Anticommutators of three-fermion operators for the Hubbard model on a graph of nine sites and nine bonds

The number of electrons is free. H is the hopping below for each spin, plus U(n↑ − ½)(n↓ − ½) on each site. Enclose the lowest eigenvalue E₀ for
  (a) the hopping (−c₁†c₂ − 2c₂†c₃ − 2c₂†c₄ − 2c₃†c₅ − 2c₄†c₆ − c₅†c₇ − 2c₅†c₈ − 2c₆†c₈ − c₆†c₉ + h.c.), with U = 32, 32, 8, 8, 32, 32, 32, 8, 32 site by site
  (b) the hopping (−c₁†c₂ − 3c₂†c₃ − 3c₂†c₄ − 3c₃†c₅ − 3c₄†c₆ − c₅†c₇ − 3c₅†c₈ − 3c₆†c₈ − c₆†c₉ + h.c.), with U = 16
  (c) the hopping (−c₁†c₂ − 3c₂†c₃ − 3c₂†c₄ − 3c₃†c₅ − 3c₄†c₆ − c₅†c₇ − 3c₅†c₈ − 3c₆†c₈ − c₆†c₉ + h.c.), with U = 24

Bounds are rounded outwards (lower ones down, upper ones up). Percentages come from the rounded numbers as printed.

(a) For the annihilator χ of one site and spin, let ζ = 2n − 1 for the opposite spin there. Let η be (U/8)ζχ plus each neighbour's annihilator times a share of that bond's hopping. Then η†η + ηη† is the number r², the sum of the squared coefficients. With A = rχ + η and B = rχ − η, A†A + BB† = 2r(r + K), where K is the site's shares of the bonds plus half its interaction. So K ≥ −r. Take
  at c₁, η = 4ζc₁ − (1/2)c₂, r² = 16 + 1/4 = 65/4
  at c₂, η = 4ζc₂ − (1/2)c₁ − (3/2)c₃ − (3/2)c₄, r² = 16 + 1/4 + 9/4 + 9/4 = 83/4
  at c₃, η = ζc₃ − (1/2)c₂ − (1/2)c₅, r² = 1 + 1/4 + 1/4 = 3/2
  at c₄, η = ζc₄ − (1/2)c₂ − (1/2)c₆, r² = 1 + 1/4 + 1/4 = 3/2
  at c₅, η = 4ζc₅ − (3/2)c₃ − (1/2)c₇ − (3/2)c₈, r² = 16 + 9/4 + 1/4 + 9/4 = 83/4
  at c₆, η = 4ζc₆ − (3/2)c₄ − (3/2)c₈ − (1/2)c₉, r² = 16 + 9/4 + 9/4 + 1/4 = 83/4
  at c₇, η = 4ζc₇ − (1/2)c₅, r² = 16 + 1/4 = 65/4
  at c₈, η = ζc₈ − (1/2)c₅ − (1/2)c₆, r² = 1 + 1/4 + 1/4 = 3/2
  at c₉, η = 4ζc₉ − (1/2)c₆, r² = 16 + 1/4 = 65/4
Each bond's two shares add up to its hopping, so H is the sum of the K over sites and spins, and E₀ ≥ −2(√65/2 + √83/2 + √6/2 + √6/2 + √83/2 + √83/2 + √65/2 + √6/2 + √65/2) = −3√6 − 3√65 − 3√83 ≥ −58.8666.

For an upper bound, use a product of dimers, between which hopping has mean 0. A dimer with hopping t and repulsions U and U′ has the ground-state energy −√(4t² + (U + U′)²/16), and a lone electron has −U/4. Take the dimers 2–3, 4–6 and 5–8, and one electron on each remaining site. Then E₀ ≤ −√(16 + 100) − √(16 + 100) − √(16 + 100) − 8 − 8 − 8 = −24 − 6√29 ≤ −56.3109.

Hence −58.8666 ≤ E₀ ≤ −56.3109, a gap of 111% of the trial energy's depth below the level of separate atoms (at −54).

(b) Take
  at c₁, η = 2ζc₁ − (1/2)c₂, r² = 4 + 1/4 = 17/4
  at c₂, η = 2ζc₂ − (1/2)c₁ − (3/2)c₃ − (3/2)c₄, r² = 4 + 1/4 + 9/4 + 9/4 = 35/4
  at c₃, η = 2ζc₃ − (3/2)c₂ − (3/2)c₅, r² = 4 + 9/4 + 9/4 = 17/2
  at c₄, η = 2ζc₄ − (3/2)c₂ − (3/2)c₆, r² = 4 + 9/4 + 9/4 = 17/2
  at c₅, η = 2ζc₅ − (3/2)c₃ − (1/2)c₇ − (3/2)c₈, r² = 4 + 9/4 + 1/4 + 9/4 = 35/4
  at c₆, η = 2ζc₆ − (3/2)c₄ − (3/2)c₈ − (1/2)c₉, r² = 4 + 9/4 + 9/4 + 1/4 = 35/4
  at c₇, η = 2ζc₇ − (1/2)c₅, r² = 4 + 1/4 = 17/4
  at c₈, η = 2ζc₈ − (3/2)c₅ − (3/2)c₆, r² = 4 + 9/4 + 9/4 = 17/2
  at c₉, η = 2ζc₉ − (1/2)c₆, r² = 4 + 1/4 = 17/4
So E₀ ≥ −2(√17/2 + √35/2 + √34/2 + √34/2 + √35/2 + √35/2 + √17/2 + √34/2 + √17/2) = −3√17 − 3√34 − 3√35 ≥ −47.6105.

Take the dimers 2–4, 3–5 and 6–8, and one electron on each remaining site. Then E₀ ≤ −√(36 + 64) − √(36 + 64) − √(36 + 64) − 4 − 4 − 4 = −42.

Hence −47.6105 ≤ E₀ ≤ −42, a gap of 94% of the trial energy's depth below the level of separate atoms (at −36).

(c) Take
  at c₁, η = 3ζc₁ − (1/2)c₂, r² = 9 + 1/4 = 37/4
  at c₂, η = 3ζc₂ − (1/2)c₁ − (3/2)c₃ − (3/2)c₄, r² = 9 + 1/4 + 9/4 + 9/4 = 55/4
  at c₃, η = 3ζc₃ − (3/2)c₂ − (3/2)c₅, r² = 9 + 9/4 + 9/4 = 27/2
  at c₄, η = 3ζc₄ − (3/2)c₂ − (3/2)c₆, r² = 9 + 9/4 + 9/4 = 27/2
  at c₅, η = 3ζc₅ − (3/2)c₃ − (1/2)c₇ − (3/2)c₈, r² = 9 + 9/4 + 1/4 + 9/4 = 55/4
  at c₆, η = 3ζc₆ − (3/2)c₄ − (3/2)c₈ − (1/2)c₉, r² = 9 + 9/4 + 9/4 + 1/4 = 55/4
  at c₇, η = 3ζc₇ − (1/2)c₅, r² = 9 + 1/4 = 37/4
  at c₈, η = 3ζc₈ − (3/2)c₅ − (3/2)c₆, r² = 9 + 9/4 + 9/4 = 27/2
  at c₉, η = 3ζc₉ − (1/2)c₆, r² = 9 + 1/4 = 37/4
So E₀ ≥ −2(√37/2 + √55/2 + 3√6/2 + 3√6/2 + √55/2 + √55/2 + √37/2 + 3√6/2 + √37/2) = −9√6 − 3√37 − 3√55 ≥ −62.5423.

Take the dimers 2–4, 3–5 and 6–8, and one electron on each remaining site. Then E₀ ≤ −√(36 + 144) − √(36 + 144) − √(36 + 144) − 6 − 6 − 6 = −18 − 18√5 ≤ −58.2492.

Hence −62.5423 ≤ E₀ ≤ −58.2492, a gap of 101% of the trial energy's depth below the level of separate atoms (at −54).